Charge transfer with four strictly correlated electrons on 9 sites of a face-centred cubic lattice

A finite lattice model has four electrons, at most one per site. With coordinates in units of 1/√2, the sites are A (2,1,0), B (1,2,0), C (2,0,1), D (1,1,1), E (2,2,1), F (1,0,2), G (0,1,2), H (2,1,2), J (1,1,3). The Coulomb pair energy 36/r is rounded to w = 36, 25, 21, 18, 16 at squared distances r² = 1, 2, 3, 4, 5. For 0 ≤ x ≤ 0.9 the mean occupations are ρ = A 0.3, B 0.3, C 0.4, D 0.1 + x, E x, F 0.9 − x, G 1 − x, H 0.4, J 0.6. A plan is a mixture of configurations (lists of occupied sites) with these means, and V(x) is the least mean repulsion of any plan.

The pair energies are
   B  C  D  E  F  G  H  J
A 36 36 36 36 21 18 25 16
B    21 36 36 18 21 21 16
C       36 25 36 21 36 21
D          36 36 36 36 25
E             21 21 36 21
F                36 36 36
G                   25 36
H                      36

Lower bounds. For a potential u on the sites, let c be the least of repulsion minus summed u over the 126 configurations. Averaging over a plan gives V(x) ≥ c + Σ u_i ρ_i(x), a line of slope u_D + u_E − u_F − u_G. Each u below is optimal at the stated x, and a configuration that attains c is in brackets.
1. At x = 0, u = (4, 0, 27, 42, 12, 53, 38, 36, 38) has c = 161 − 131 = 30 (AFGH) and Σuρ = 139.1 − 37x, so V ≥ 169.1 − 37x.
2. At x = 0.9, u = (17, 16, 11, 46, 31, 13, 5, 32, 0) has c = 146 − 70 = 76 (ABGH) and Σuρ = 48.4 + 59x, so V ≥ 124.4 + 59x.
3. Lines 1 and 2 cross at x ≈ 0.47, where u = (5, 0, 4, 30, 10, 15, 11, 19, 9) has c = 146 − 35 = 111 (ABGH) and Σuρ = 43.6 + 14x, so V ≥ 154.6 + 14x.
4. Lines 1 and 3 cross at x ≈ 0.28, where u = (4, 0, 21, 39, 9, 33, 21, 30, 21) has c = 170 − 97 = 73 (ADFJ) and Σuρ = 88.8 − 6x, so V ≥ 161.8 − 6x.
5. Lines 2 and 3 cross at x ≈ 0.67, where u = (8, 7, 2, 37, 22, 13, 5, 23, 0) has c = 146 − 43 = 103 (ABGH) and Σuρ = 34.9 + 41x, so V ≥ 137.9 + 41x.
6. Lines 1 and 4 cross at x ≈ 0.24, where u = (4, 0, 21, 39, 9, 44, 32, 27, 29) has c = 170 − 116 = 54 (ADFJ) and Σuρ = 113.3 − 28x, so V ≥ 167.3 − 28x.
7. Lines 3 and 4 cross at x = 0.36, where u = (4, 0, 12, 39, 9, 24, 21, 28, 19) has c = 170 − 86 = 84 (ADFJ) and Σuρ = 75.1 + 3x, so V ≥ 159.1 + 3x.
8. Lines 3 and 5 cross at x ≈ 0.62, where u = (3, 2, 2, 32, 17, 13, 5, 23, 0) has c = 146 − 33 = 113 (ABGH) and Σuρ = 31.4 + 31x, so V ≥ 144.4 + 31x.
9. Lines 3 and 7 cross at x ≈ 0.41, where u = (4, 0, 3, 30, 9, 15, 12, 19, 10) has c = 146 − 35 = 111 (ABGH) and Σuρ = 44.5 + 12x, so V ≥ 155.5 + 12x.

Upper bounds. At both ends, and wherever the highest line changes, a plan attains it:
x = 0: 0.3 BFGH + 0.3 CFGJ + 0.2 AFGJ + 0.1 AFGH + 0.1 CDGJ costs 0.3·157 + 0.3·186 + 0.2·163 + 0.1·161 + 0.1·175 = 169.1.
Lines 1 and 6, x = 1.8/9 = 0.2: 0.2 AFGH + 0.2 BFGH + 0.2 CDGJ + 0.1 AFGJ + 0.1 BCFJ + 0.1 CEGJ + 0.1 DEFJ costs 0.2·161 + 0.2·157 + 0.2·175 + 0.1·163 + 0.1·148 + 0.1·145 + 0.1·175 = 161.7.
Lines 6 and 4, x = 5.5/22 = 0.25: 0.25 BFGH + 0.2 CEGJ + 0.15 ADFJ + 0.15 AFGH + 0.15 CDGJ + 0.05 BCFJ + 0.05 DEFJ costs 0.25·157 + 0.2·145 + 0.15·170 + 0.15·161 + 0.15·175 + 0.05·148 + 0.05·175 = 160.3.
Lines 4 and 7, x = 2.7/9 = 0.3: 0.2 ADFJ + 0.2 BFGH + 0.2 CEGJ + 0.1 AFGH + 0.1 BCGH + 0.1 CDGJ + 0.1 DEFJ costs 0.2·170 + 0.2·157 + 0.2·145 + 0.1·161 + 0.1·145 + 0.1·175 + 0.1·175 = 160.
Lines 7 and 9, x = 3.6/9 = 0.4: 0.2 ADFJ + 0.2 BCGH + 0.2 CEGJ + 0.2 DEFJ + 0.1 ADGH + 0.1 BFGH costs 0.2·170 + 0.2·145 + 0.2·145 + 0.2·175 + 0.1·176 + 0.1·157 = 160.3.
Lines 9 and 3, x = 0.9/2 = 0.45: 0.3 DEFJ + 0.25 BCGH + 0.15 ADFJ + 0.15 CEGJ + 0.1 ADGH + 0.05 ABGH costs 0.3·175 + 0.25·145 + 0.15·170 + 0.15·145 + 0.1·176 + 0.05·146 = 160.9.
Lines 3 and 8, x = 10.2/17 = 0.6: 0.3 CDEJ + 0.3 DEFJ + 0.2 ABGH + 0.1 ADGH + 0.1 BCGH costs 0.3·164 + 0.3·175 + 0.2·146 + 0.1·176 + 0.1·145 = 163.
Lines 8 and 5, x = 6.5/10 = 0.65: 0.4 CDEJ + 0.25 ABGH + 0.2 DEFJ + 0.05 ADGH + 0.05 BDFH + 0.05 DEGH costs 0.4·164 + 0.25·146 + 0.2·175 + 0.05·176 + 0.05·183 + 0.05·190 = 164.55.
Lines 5 and 2, x = 13.5/18 = 0.75: 0.4 CDEJ + 0.2 ADEJ + 0.15 BDFH + 0.1 ABGH + 0.1 DEGH + 0.05 BEGH costs 0.4·164 + 0.2·170 + 0.15·183 + 0.1·146 + 0.1·190 + 0.05·160 = 168.65.
x = 0.9: 0.4 CDEJ + 0.3 BDEH + 0.2 ADEJ + 0.1 ADGH costs 0.4·164 + 0.3·201 + 0.2·170 + 0.1·176 = 177.5.
Mixing neighbouring plans attains it in between, so V is exact throughout. Its greatest sag below its end-to-end chord is 12.53, and relative to that the largest gap was 74% with 2 lines, 12% with 3, 11% with 4, 4.3% with 5 or 6, 2.5% with 7 and 0.65% with 8.

At a kink two potentials are optimal, so their difference stops a combination of counts n from fluctuating:
x | slope | in every optimal plan
0.2 | −37 → −28 | 3n(AB) + 2n(DE) + n(CG) = 4
0.25 | −28 → −6 | 3n(H) − 8n(J) − 11n(FG) = −19, and also n(FGJ) = 2
0.3 | −6 → 3 | 9n(CF) + 2n(HJ) = 11
0.4 | 3 → 12 | n(ABE) = 1
0.45 | 12 → 14 | n(ACE) − n(GJ) = 0
0.6 | 14 → 31 | 9n(E) + 6n(H) + 4n(BD) − 4n(G) − 7n(J) = 6, and also n(BD) = 1
0.65 | 31 → 41 | n(ABDE) = 2
0.75 | 41 → 59 | n(FGJ) = 1
For any bias b between −28 and −6, V(x) − bx is least at x = 0.25.